Weighted clusters for the spin-1/2 Heisenberg model in a field on the J₁–J₂ honeycomb lattice, J = (1, 0.2), h = 0.6

Spins 1/2 sit on the infinite J₁–J₂ honeycomb lattice. Its 2D cell has two sites (A1, A2), and A2(−1,0) is A2 shifted by (−1,0) cells. Each cell's nine bonds form two symmetry classes:
class 1, J₁ = 1: A1–A2, A1–A2(−1,0), A1–A2(0,−1) (first neighbours, making a connected net)
class 2, J₂ = 0.2: A1–A1(1,0), A1–A1(0,1), A1–A1(1,−1), A2–A2(1,0), A2–A2(0,1), A2–A2(1,−1) (second neighbours, making separate nets)
H = Σ J Sᵢ·Sⱼ − h Σ Sᶻᵢ counts each bond once, with h = 0.6 and ħ = 1. Bound the ground-state energy per site, e.

Bounds are rounded outwards (lower ones down, upper ones up), and a tiny safety margin can shift even round values. Unless stated otherwise, gaps and percentages come from the printed numbers.

Let c₁, c₂ be the means of ⟨S·S⟩ over each class and m that of ⟨Sᶻ⟩ over the sites. Then e = 1.5 c₁ + 0.6 c₂ − 0.6 m. Let each bond take the field (1/7)|J| from each end. One bond splits by its total Sᶻ, with levels −0.75, 0.25, 3/28, 11/28 in class 1; −0.15, 0.05, 3/140, 11/140 in class 2. Term by term, e ≥ −(3/2) × 0.75 − 3 × 0.15 = −1.5750.

Any state bounds e from above. These repeat a unit along the given cell vectors, perhaps with commuting or disjoint gates on top, so that interval arithmetic can evaluate them on the infinite lattice.
optimized unit | repeated by | e ≤
ten unentangled spins | (2,−5) (1,0) | −0.2610
ten spins with 45 commuting gates exp(−iθSᶻSᶻ), one a bond, in local axes | (2,−5) (1,0) | −0.4284
one 16-site cluster | (3,−2) (1,2) | −0.4447
one 16-site cluster joined by three 4-site gates | (3,−2) (1,2) | −0.4619

For Anderson's cluster bound, spread one cell's total couplings, 3 for c₁, 1.2 for c₂ and −1.2 for m, over the matching terms in a cluster, to make an operator W. Averaged over its symmetry copies, ⟨W⟩ = 2e in the ground state, so e ≥ λ/2 for its lowest eigenvalue λ. The weights can be tuned, and other terms added with weights that cancel over equivalent places, since neither changes that average. These are six of 50 clusters tried with tuned weights, each the best trade-off of bound and simplicity in its size range, except III, picked as a weaker contrast:
I, A1 with three of its nine neighbours: A1, A2, A2(−1,0), A2(0,−1)
II, a class-1 bond with four of its twelve neighbours: A1, A2, A1(1,0), A1(0,1), A2(−1,0), A2(0,−1)
III, a class-2 triangle with three of its 15 neighbours: A1, A1(1,0), A1(1,−1), A2, A2(0,−1), A2(1,−1)
IV, A1 with seven of its nine neighbours and one further site: A1, A2, A2(−1,0), A2(0,−1), A1(−1,0), A1(0,−1), A2(−1,−1), A1(1,−1), A1(−1,1)
V, a class-2 triangle with nine of its 15 neighbours: A1, A1(1,0), A1(1,−1), A2, A2(0,−1), A2(1,−1), A1(0,1), A1(0,−1), A1(2,−1), A2(1,0), A2(−1,0), A2(1,−2)
VI, a class-1 bond with its twelve neighbours: A1, A2, A1(1,0), A1(0,1), A2(−1,0), A2(0,−1), A1(1,−1), A1(−1,1), A2(1,−1), A2(−1,1), A1(−1,0), A1(0,−1), A2(1,0), A2(0,1)

The table has certified lower bounds on e, with the number of free weights in brackets. The gap is from a row's best bound to the best trial state's energy, relative to that energy's magnitude, 0.4619.
cluster | sites | bonds by class | equal weights | tuned weights | added pair terms | added three-site terms | gap | seconds
I | 4 | 3+3 | −0.6251 | −0.5410 (1) | none free | none free | 17% | 0.1
II | 6 | 5+6 | −0.6689 | −0.5115 (3) | −0.5094 (7) | −0.5062 (12) | 9.6% | 0.5
III | 6 | 6+6 | −0.5864 | none free | none free | none free | 27% | 0.2
IV | 9 | 9+12 | −0.5962 | −0.4999 (15) | −0.4982 (45) | −0.4933 (169) | 6.8% | 6
V | 12 | 12+18 | −0.5867 | −0.4909 (3) | −0.4885 (9) | −0.4852 (26) | 5.0% | 5
VI | 14 | 15+24 | −0.5612 | −0.4889 (13) | −0.4876 (51) | not run | 5.6% | 18
On V, tuned weights close 77% of the gap from −0.5867, added pair terms 1.9% and added three-site terms 2.6%. The 4 sites of I beat the 6 of III by 0.0454.

Number the sites of V from 1 to 12. Each row's terms share its weight evenly.
for | terms | equal weight | mean in a ground state of that W | tuned weight
c₁ | 1–4, 1–5, 2–4, 2–6, 3–5, 3–6 | 1.5 | −0.113 | 2.043
c₁ | 1–11, 2–10, 3–12, 4–7, 5–8, 6–9 | 1.5 | −0.712 | 0.957
c₂ | 1–2, 1–3, 2–3, 4–5, 4–6, 5–6 | 0.4 | −0.032 | 0.297
c₂ | 1–7, 1–8, 2–7, 2–9, 3–8, 3–9, 4–10, 4–11, 5–11, 5–12, 6–10, 6–12 | 0.8 | 0.096 | 0.903
m | 1, 2, 3, 4, 5, 6 | −0.6 | 0.000 | −1.066
m | 7, 8, 9, 10, 11, 12 | −0.6 | 0.000 | −0.134
Equal weights let c₁ be −0.712 on 1–11 but −0.113 on the equivalent 1–4. Tuning gives these two terms the weights 0.16 and 0.34, and both means become −0.343 in a mixture of the tuned W's lowest states. For total Sᶻ = 1, 2, 3, 4, 5, W's lowest levels are −0.9786, −0.9805, −0.9817, −0.7616, −0.2084, and no other sector goes below the least of them. With these rounded weights, interval Cholesky factorization proves W ≥ −0.9818, so e ≥ −0.4909.

That optimum still tells apart operators that the lattice makes equivalent. Added terms equalize the sets (a), (b) and (c) in turn, each the best of up to four tried, using three of the six further free weights.
set | added terms | mean just before its turn | weight
(a) | SˣSˣ + SʸSʸ on 1–6, 2–5, 3–4 | −0.064 | 0.052
(a) | SˣSˣ + SʸSʸ on 7–10, 7–11, 8–11, 8–12, 9–10, 9–12 | −0.138 | −0.052
(b) | SˣSˣ + SʸSʸ on 1–4, 1–5, 2–4, 2–6, 3–5, 3–6 | −0.234 | −0.48
(b) | SˣSˣ + SʸSʸ on 1–11, 2–10, 3–12, 4–7, 5–8, 6–9 | −0.228 | 0.48
(c) | SˣSˣ + SʸSʸ on 1–2, 1–3, 2–3, 4–5, 4–6, 5–6 | 0.066 | −0.233
(c) | SˣSˣ + SʸSʸ on 1–7, 1–8, 2–7, 2–9, 3–8, 3–9, 4–10, 4–11, 5–11, 5–12, 6–10, 6–12 | 0.071 | 0.233
The six earlier weights are now 2.365, 0.635, 0.56, 0.64, −1.084, −0.116. With this rounding, W ≥ −0.9779, so e ≥ −0.4890, a gain of 0.0019. With unrounded weights, the three steps bring 67%, 17% and 16% of the gain. The table's −0.4885 comes from a separate certificate, with all nine free weights tuned to seven decimals.

The best lower bound is the table's entry for V with added three-site terms, whose certificate isn't printed. So −0.4852 ≤ e ≤ −0.4619, which is 0.2009 to 0.2242 below the unentangled state's −0.2610. Diagonalizing 16 sites with periods (3,−2) (1,2) gives an uncertified −0.4722.
uncertified mean | optimum of cluster V | best trial state | difference × coefficient in e
c₁ | −0.3436 | −0.3377 | 0.0089
c₂ | 0.1139 | 0.1348 | 0.0125
m | 0.0635 | 0.0606 | 0.0017
The last column adds up to 0.0231, which differs from cluster V's gap of 0.0233 owing to rounding.

Retuning cluster V, without added terms, at other values of h gives these bounds, beside its uncertified means:
h | e ≥ | c₁ | c₂ | m
0 | −0.4716 | −0.36 | 0.11 | 0.00
0.2 | −0.4737 | −0.36 | 0.11 | 0.02
0.4 | −0.4799 | −0.36 | 0.12 | 0.04
0.8 | −0.5075 | −0.33 | 0.11 | 0.09
1 | −0.5268 | −0.32 | 0.10 | 0.10
1.4 | −0.5789 | −0.29 | 0.11 | 0.15
Used as a trial state at another h, the original ground state has energy e + (−m)(h − 0.6), which can't be below that row's bound. Since e ≤ −0.4619, h = 1.4 gives m ≤ (−0.5789 + 0.4619)/(−0.8) ≤ 0.147 and h = 0 gives m ≥ (−0.4716 + 0.4619)/0.6 ≥ −0.017.